Free energy of a mixed-spin Heisenberg cluster of five sites

Quantum spins a, b, c, e of size 2 and d of size 1 have H = ΣJ S·S′ = a·e + b·d + c·d + d·e. With ħ and Boltzmann's constant 1, bound F = −T ln Z at T = 3.

Bounds are rounded outwards (lower ones down, upper ones up), and the gaps between them come from the printed numbers.

There are 5⁴ × 3 = 1875 states. With X = S(S + 1) = 6 and 2, the means mₙ of Hⁿ over them are m₁ = 0, m₂ = ΣJ²XX′/3 = (6² + 3×2×6)/3 = 24 and, with no triangles, m₃ = −ΣJ³XX′/6 = −(6² + 3×2×6)/6 = −12. Exact integer traces give the next ones as 6976/5, −2228, 556808/5, −347116.

Adding angular momenta, e·(a + d) ≥ −8 and d·(b + c) ≥ −5, so H ≥ −13. Parallel spins give the ceiling 10.

Z/1875 is the mean over the spectrum of φ(x) = exp(−(1/3)x), whose derivatives alternate in sign. A Gauss, Radau or Lobatto rule replaces the spectrum by a few weighted nodes with the same first K moments. It fixes none, one or both of those two ends as nodes, and the others are the roots of an orthogonal polynomial. By Hermite's remainder it overestimates Z if it has a node at −13, and otherwise underestimates it.
K = 2: Radau gives (24/193) φ(−13) + (169/193) φ(24/13) ≈ 9.475 + 0.473, so F ≥ −29.502.
   Radau gives (25/31) φ(−12/5) + (6/31) φ(10) ≈ 1.795 + 0.007, so F ≤ −24.375.
K = 3: Lobatto gives 0.064129 φ(−13) + 0.8068 φ(−30/53) + (831/6440) φ(10) ≈ 4.886 + 0.974 + 0.005, so F ≥ −27.917.
   Gauss, from the roots of 2x² + x − 48, gives 0.4745 φ((−1 − √385)/4) + 0.5255 φ((−1 + √385)/4) ≈ 2.646 + 0.111, so F ≤ −25.651.
K = 4: Radau, from the roots of 4155x² − 11137x − 75324, gives 0.031615 φ(−13) + 0.58353 φ(−3.1235) + 0.3849 φ(5.804) ≈ 2.4090 + 1.6529 + 0.0556, so F ≥ −26.855.
   Radau, from the roots of 1215x² + 5690x − 16962, gives 0.302445 φ(−6.75103) + 0.6220 φ(2.068) + 0.07556 φ(10) ≈ 2.8705 + 0.3122 + 0.0027, so F ≤ −26.084.
K = 5: Lobatto, from the roots of 572015x² + 835055x − 9029252, gives 0.01915 φ(−13) + 0.4183 φ(−4.769) + 0.5054 φ(3.310) + 0.05713 φ(10) ≈ 1.459 + 2.051 + 0.168 + 0.002, so F ≥ −26.518.
   Gauss, from the roots of x³ + 1.528x² − 57.37x − 24.67, gives 0.17755 φ(−8.176) + 0.58216 φ(−0.4265) + 0.24029 φ(7.074) ≈ 2.710 + 0.671 + 0.023, so F ≤ −26.283.
K = 6: Radau, from the roots of x³ − 2.4182x² − 46.793x + 46.868, gives 0.011878 φ(−13) + 0.27797 φ(−6.257) + 0.53139 φ(0.9724) + 0.17876 φ(7.703) ≈ 0.905 + 2.238 + 0.384 + 0.014, so F ≥ −26.403.
   Radau, from the roots of x³ + 6.5963x² − 33.633x − 95.426, gives 0.11327 φ(−9.1346) + 0.4878 φ(−2.203) + 0.3575 φ(4.742) + 0.04144 φ(10) ≈ 2.379 + 1.017 + 0.074 + 0.001, so F ≤ −26.342.

Twenty traces took 1 s. Gaps are relative to −T ln 1875 − F, which is 3.76 at the last row's midpoint, and K = 11 is skipped.
K | F ≥ | F ≤ | gap
6 | −26.403 | −26.342 | 1.6%
7 | −26.376 | −26.361 | 0.40%
8 | −26.3683 | −26.3654 | 0.077%
9 | −26.36695 | −26.36641 | 0.014%
10 | −26.366689 | −26.366599 | 0.0024%
12 | −26.3666366 | −26.3666345 | 5.6×10⁻⁵%
For the lower bound at K = 6, the bond-by-bond floor −15 gives −26.428, and the floor −12.32 from a certified diagonalization gives −26.395.

Lieb's coherent-state bounds put Z/1875 between those of classical spins of lengths S and S + 1. On this tree they are products of sinh(u)/u over bonds, where u is |J|/T times the two lengths. The shorter spins have u = 4/3, 2/3 (×3) and the longer ones 3, 2 (×3), so −31.59 ≤ F ≤ −24.10.

The susceptibility has χT = tr M²e^(−H/T)/Z, with M = ΣSᶻ. The same rules bound that trace, on the spectrum weighted by M², and it is divided by the opposite bound on Z. The mean of M² over all states is ΣX/3 = 26/3, that of M²H is (2/9)ΣJXX′ = 16, and higher powers of H give 728/3, 4664/5, 75176/5, 978056/15. With K = 12:
T | F ≥ | F ≤ | χT ≥ | χT ≤
12 | −91.443 | −91.442 | 7.462 | 7.463
6 | −47.210 | −47.209 | 6.528 | 6.529
3 | −26.367 | −26.366 | 5.367 | 5.368
3/2 | −17.541 | −17.538 | 4.568 | 4.578
3/4 | −14.32 | −14.22 | 3.80 | 4.94